A correlation in the repulsive lattice gas on a three-dimensional net with coordination 3 and 5

The infinite net has sites A, B, C and D in each cell (x,y,z). The bonds are A–B, A–B(0,1,0), A–D(0,0,−1), B–C, C–C(1,0,0), C–D, C–D(0,−1,0), D–D(1,0,0) and their translates, where a bare letter means cell 0. Each site holds n = 0 or 1 particles. The Boltzmann weight has a factor (2/3)^(nᵢnⱼ) for each bond and 2^nᵢ for each site. Bound ⟨nᵢnⱼ⟩ on sites A and B, averaged over the lattice's symmetries, in any periodic Gibbs state.

Bounds are rounded outwards (lower ones down, upper ones up), and the gaps between them come from the printed numbers.

Averaging over lattice symmetries keeps a state Gibbs. In a Gibbs state any finite set of free sites has Boltzmann probabilities given its boundary (the Dobrushin–Lanford–Ruelle equations), but the boundary's distribution is unknown. So any quantity's average lies between its least and greatest conditional mean, and terms that average to zero by symmetry may be added to it first. The tables give these conditional means, with one boundary state for each distinct row of means, and in each ⟨X⟩ is the wanted average.

Let site 0 = A be free, with the boundary 1 = B, 2 = B(0,1,0), 3 = D(0,0,−1). Take X = (n₀n₁ + n₀n₂)/2, Y = n₀ and V = (n₁ + n₂)/2. By symmetry ⟨Y⟩ = ⟨V⟩.
boundary | odds 0:1 | X | Y | V | X + (9/29)(Y − V) | X + (4/13)(Y − V)
000 | 1:2 | 0 | 2/3 | 0 | 0.207 | 0.205
001 | 3:4 | 0 | 4/7 | 0 | 0.1773 | 0.176
010 | 3:4 | 2/7 | 4/7 | 1/2 | 0.308 | 4/13
011 | 9:8 | 4/17 | 8/17 | 1/2 | 0.226 | 0.226
110 | 9:8 | 8/17 | 8/17 | 1 | 0.306 | 4/13
111 | 27:16 | 16/43 | 16/43 | 1 | 221/1247 | 0.179
X + (9/29)(Y − V) is least at 111, so ⟨X⟩ ≥ 221/1247. X + (4/13)(Y − V) is greatest at 010 and 110, so ⟨X⟩ ≤ 4/13.

Let sites 0 = D(0,0,−1) and 1 = A be free, with the boundary 2 = C(0,0,−1), 3 = C(0,1,−1), 4 = D(1,0,−1), 5 = D(−1,0,−1), 6 = B, 7 = B(0,1,0). Take X = (n₁n₆ + n₁n₇)/2, Y = n₁ and V = (n₆ + n₇)/2. By symmetry ⟨Y⟩ = ⟨V⟩.
boundary | odds 00:01:10:11 | X | Y | V | X + (14/41)(Y − V) | X + (2/7)(Y − V)
000000 | 3:6:6:8 | 0 | 14/23 | 0 | 0.208 | 0.174
000001 | 9:12:18:16 | 14/55 | 28/55 | 1/2 | 0.258 | 0.257
000011 | 27:24:54:32 | 56/137 | 56/137 | 1 | 1162/5617 | 0.240
000100 | 9:18:12:16 | 0 | 34/55 | 0 | 0.211 | 0.177
000101 | 27:36:36:32 | 34/131 | 68/131 | 1/2 | 0.266 | 0.265
000111 | 81:72:108:64 | 136/325 | 136/325 | 1 | 0.220 | 0.252
001100 | 27:54:24:32 | 0 | 86/137 | 0 | 0.214 | 0.179
001101 | 81:108:72:64 | 86/325 | 172/325 | 1/2 | 0.275 | 0.273
001111 | 243:216:216:128 | 344/803 | 344/803 | 1 | 0.233 | 0.265
011100 | 81:162:48:64 | 0 | 226/355 | 0 | 0.217 | 0.182
011101 | 243:324:144:128 | 226/839 | 452/839 | 1/2 | 0.283 | 0.280
011111 | 729:648:432:256 | 0.438 | 0.438 | 1 | 0.246 | 0.277
111100 | 243:486:96:128 | 0 | 614/953 | 0 | 0.220 | 0.184
111101 | 729:972:288:256 | 0.2735 | 0.5470 | 1/2 | 0.290 | 0.287
111111 | 2187:1944:864:512 | 0.446 | 0.446 | 1 | 0.257 | 0.2877
X + (14/41)(Y − V) is least at 000011, so ⟨X⟩ ≥ 1162/5617. X + (2/7)(Y − V) is greatest at 111111, so ⟨X⟩ ≤ 0.2877.

Let sites 0 = A, 1 = B and 2 = C be free, with the boundary 3 = B(0,1,0), 4 = D(0,0,−1), 5 = A(0,−1,0), 6 = C(1,0,0), 7 = C(−1,0,0), 8 = D, 9 = D(0,−1,0). Take X = n₀n₁, Y = n₁n₅, V = n₀ and W = n₁. By symmetry ⟨X⟩ = ⟨Y⟩ and ⟨V⟩ = ⟨W⟩.
boundary | X | Y | V | W | X − (1/7)(X − Y) − (4/13)(V − W) | X − (6/35)(X − Y) − (8/25)(V − W)
0000000 | 56/179 | 0 | 110/179 | 98/179 | 0.248 | 0.238
0000001 | 136/427 | 0 | 262/427 | 34/61 | 0.256 | 0.246
0000011 | 0.324 | 0 | 0.613 | 0.567 | 0.264 | 0.254
0000111 | 0.330 | 0 | 0.612 | 0.577 | 0.272 | 0.262
0001111 | 0.3342 | 0 | 0.6110 | 0.5848 | 0.278 | 0.2685
0010000 | 112/439 | 196/439 | 274/439 | 196/439 | 100/439 | 0.231
0010001 | 0.2608 | 68/149 | 0.6232 | 68/149 | 0.237 | 0.241
0010011 | 0.267 | 0.466 | 0.622 | 0.466 | 0.247 | 0.251
0010111 | 0.2720 | 0.4760 | 0.6213 | 0.4760 | 0.256 | 0.260
0011111 | 0.2767 | 0.4843 | 0.6205 | 0.4843 | 0.264 | 0.2687
0100000 | 16/61 | 0 | 220/427 | 34/61 | 0.238 | 0.231
0100001 | 0.267 | 0 | 0.514 | 0.567 | 0.245 | 0.238
0100011 | 0.2716 | 0 | 0.5132 | 86/149 | 0.252 | 0.246
0100111 | 0.276 | 0 | 0.512 | 0.586 | 0.259 | 0.252
0101111 | 0.2798 | 0 | 0.5115 | 0.5945 | 0.265 | 0.258
0110000 | 32/149 | 68/149 | 0.525 | 68/149 | 0.228 | 0.234
0110001 | 0.2194 | 0.4663 | 0.5244 | 0.4663 | 0.237 | 0.243
0110011 | 0.224 | 172/361 | 0.523 | 172/361 | 0.246 | 0.252
0110111 | 0.2287 | 0.4860 | 0.5224 | 0.4860 | 0.254 | 0.261
0111111 | 0.2326 | 0.4943 | 0.5216 | 0.4943 | 0.262 | 0.2687
1100000 | 0.2111 | 0 | 0.4147 | 0.5674 | 0.228 | 0.224
1100001 | 32/149 | 0 | 0.414 | 86/149 | 0.234 | 0.230
1100011 | 0.2184 | 0 | 0.4128 | 0.5871 | 0.241 | 0.237
1100111 | 0.222 | 0 | 0.412 | 226/379 | 0.247 | 0.243
1101111 | 0.225 | 0 | 0.411 | 0.604 | 0.252 | 0.248
1110000 | 0.174 | 0.466 | 0.425 | 0.466 | 0.228 | 0.237
1110001 | 64/361 | 172/361 | 0.424 | 172/361 | 0.236 | 0.245
1110011 | 0.181 | 0.487 | 0.423 | 0.487 | 0.244 | 0.254
1110111 | 0.185 | 452/911 | 0.422 | 452/911 | 0.252 | 0.262
1111111 | 0.1877 | 0.5045 | 0.4209 | 0.5045 | 0.259 | 0.2688
X − (1/7)(X − Y) − (4/13)(V − W) is least at 0010000, so ⟨X⟩ ≥ 100/439. X − (6/35)(X − Y) − (8/25)(V − W) is greatest at 1111111, so ⟨X⟩ ≤ 0.2688.

Using every such identity gives a linear program for the boundary states' probabilities. Each row below adds one set of free sites, which replaces any that it contains. Gaps are relative to |⟨nᵢnⱼ⟩|, which is 0.247 at the last row's midpoint.
region added | unknowns | ⟨nᵢnⱼ⟩ ≥ | ⟨nᵢnⱼ⟩ ≤ | gap | time
each single site | 24 | 0.200 | 0.272 | 29% | 0.03 s
A, B | 28 | 0.241 | 0.252 | 4.5% | 0.03 s
D(0,0,−1), A | 40 | 0.241 | 0.252 | 4.5% | 0.03 s
C, C(1,0,0) | 128 | 0.241 | 0.252 | 4.5% | 0.07 s
A, A(0,1,0), B(0,1,0) | 138 | 0.2441 | 0.2495 | 2.2% | 0.08 s
A, B, C | 204 | 0.2456 | 0.2482 | 1.1% | 0.1 s
A, B, A(0,1,0), B(0,1,0) | 220 | 0.2459 | 0.2479 | 0.81% | 0.1 s
A, A(0,1,0), B(0,1,0), A(0,2,0), B(0,2,0) | 256 | 0.2459 | 0.2479 | 0.81% | 0.2 s
A, B, A(0,1,0), B(0,1,0), A(0,2,0), B(0,2,0) | 320 | 0.2459 | 0.2479 | 0.81% | 0.4 s
A, A(0,1,0), B(0,1,0), A(0,2,0), B(0,2,0), A(0,3,0), B(0,3,0) | 456 | 0.2459 | 0.2479 | 0.81% | 1 s

In row 9, the range is [0.1951, 0.2950] from one region and its own symmetries alone, [0.2439, 0.2502] with identities between single sites and [0.2459, 0.2479] with those between pairs. The largest shifts, in total variation, that each neighbour alone can cause in a site's distribution sum to as much as 5×12/119 ≈ 0.504, so Dobrushin's criterion proves the Gibbs state unique. With the weight (2/3)^(nᵢnⱼ) changed to w^(nᵢnⱼ), row 9 gives [0.0877, 0.1030] at w = 1/3, [0.1610, 0.1687] at w = 1/2, [0.3209, 0.3212] at w = 4/5 and [0.3658, 0.3659] at w = 7/8.